Magnetization steps of spins 1 on a nonagonal prism

All 18 sites have spin s = 1. H = Σ J Sᵢ·Sⱼ over 27 bonds:
J = 1 on the path 1–2–…–9, the path 10–11–…–18, 1–9, 1–10, 2–11, 3–12, 4–13, 5–14, 6–15, 7–16, 8–17, 9–18, 10–18
Bound the lowest energy E(S) of each total spin. With M the total Sᶻ, which M are provably the ground state's in H − hM?

Bounds on E(S) are rounded outwards (lower ones down, upper ones up), and the largest ε is rounded up. Gaps, steps and percentages come from the printed numbers.

The polarized state has E(18) = 27×1 = 27. A magnon Σ uᵢS⁻ᵢ lowers this by ε if εuᵢ = Σⱼ J sⱼ(uᵢ − uⱼ). Here Σⱼ J sⱼ is 3 on every site, which leads to ε(ε − 2)(ε − 3)²(ε − 5)²(ε³ − 6ε² + 9ε − 3)²(ε³ − 12ε² + 45ε − 53)² = 0. The largest ε is the top root of ε³ − 12ε² + 45ε − 53, just under 5.8794 (2-fold). With each spin split into 2s spins 1/2, magnons are bosons whose hard cores and SᶻSᶻ repulsion (J > 0) only raise the energy, so E(18 − k) ≥ 27 − 5.8794k, and ε is the saturation field.

For S = 9, split H − 3M into solvable pieces and their symmetry images, whose minima add up to a lower bound. S(A) sums the spins on the sites A, and a ⊗ b → c gives the sizes of two spins and of their sum. M′ is a piece's own M:
  0.5 S₁·S₂ − 0.5M′ is least at 1 ⊗ 1 → 0: 0.5×(−2) − 0.5×0 = −1 [18 images]
  0.5 S(1,11)·S(2,10) − M′ is least at 2 ⊗ 2 → 1: 0.5×(−5) − 1×1 = −3.5 [9 images]
Bonds in several pieces get their full J: 2×0.5 = 1 on 1–2, 1–10 (and bonds equivalent by symmetry). The pieces' fields total 2×1 + 2×0.5 = 3 on every site. The sum is −18×1 − 9×3.5 = −49.5, so at M = S, E(S) ≥ −49.5 + 3S.

A moment bound minimizes ⟨H⟩ requiring only ⟨O†O⟩ ≥ 0 for spin polynomials O of a given degree (at degree 3, scalars and vectors on connected sites), and that S² acts as S(S+1) in the moments used. From degree 2 it also uses two facts about a sector's lowest state: ⟨[H, Sᵢ·Sⱼ×Sₖ]⟩ = 0, and ⟨[O, [H, O]]⟩ ≥ 0 for O = Σ c Sᵢ·Sⱼ. At S = 9 the sizes are 9 (<0.1 s), 398 (1 s) and 1137 (5 s) moments. Certified bounds on E(S), with the pieces retuned for each S:
S | multiplets | magnons ≥ | pieces ≥ | degree 1 ≥ | degree 2 ≥ | degree 3 ≥ | trial ≤
17 | 17 | 21.120 | 21.000 | −1.855 | 20.727 | 21.088 | 21.121
16 | 153 | 15.241 | 15.000 | −7.407 | 14.790 | 15.219 | 15.423
15 | 951 | 9.361 | 9.000 | −12.634 | 9.190 | 9.647 | 9.992
14 | 4539 | 3.482 | 3.000 | −17.533 | 3.923 | 4.423 | 4.857
13 | 17,595 | −2.397 | −2.500 | −22.106 | −1.010 | −0.483 | 0.025
12 | 57,324 | −8.277 | −7.500 | −26.352 | −5.610 | −5.072 | −4.498
11 | 160,548 | −14.156 | −12.500 | −30.272 | −9.874 | −9.338 | −8.706
10 | 392,598 | −20.036 | −17.500 | −33.865 | −13.802 | −13.280 | −12.597
9 | 847,382 | −25.915 | −22.500 | −37.131 | −17.392 | −16.895 | −16.176
8 | 1,626,322 | −31.794 | −25.500 | −40.071 | −20.642 | −20.178 | −19.411
7 | 2,787,966 | −37.674 | −28.500 | −42.684 | −23.549 | −23.126 | −22.326
6 | 4,276,350 | −43.553 | −31.500 | −44.970 | −26.110 | −25.730 | −24.910
5 | 5,860,206 | −49.433 | −34.500 | −46.930 | −28.318 | −27.981 | −27.159
4 | 7,131,024 | −55.312 | −36.000 | −48.563 | −30.166 | −29.867 | −29.072
3 | 7,596,144 | −61.191 | −36.000 | −49.870 | −31.645 | −31.373 | −30.646
2 | 6,857,307 | −67.071 | −36.000 | −50.850 | −32.749 | −32.485 | −31.885
1 | 4,805,595 | −72.950 | −36.000 | −51.503 | −33.470 | −33.199 | −32.787
0 | 1,730,787 | −78.830 | −36.000 | −51.829 | −33.818 | −33.530 | −33.402

Relative to the spectrum's width, about 27 + 33.402 = 60.402, the worst gaps to the trial energies are 75% for magnons (at S = 0), 12% for pieces (at S = 5), 38% for degree 1 (at S = 17), 2.0% for degree 2 (at S = 8) and 1.4% for degree 3 (at S = 5).

M = S is lowest wherever its trial energy − hS is below the lower bound − hS′ of every other spin S′. That proves these steps below saturation:
  M = 0 between h = 0 and −33.199 + 33.402 = 0.203
This, at M = 0, spans 3.5% of the saturation field. The table leaves M = 1, 2, 3, 4, 5, 6, 7, 8, 9, 10, 11, 12, 13, 14, 15, 16 and 17 undecided.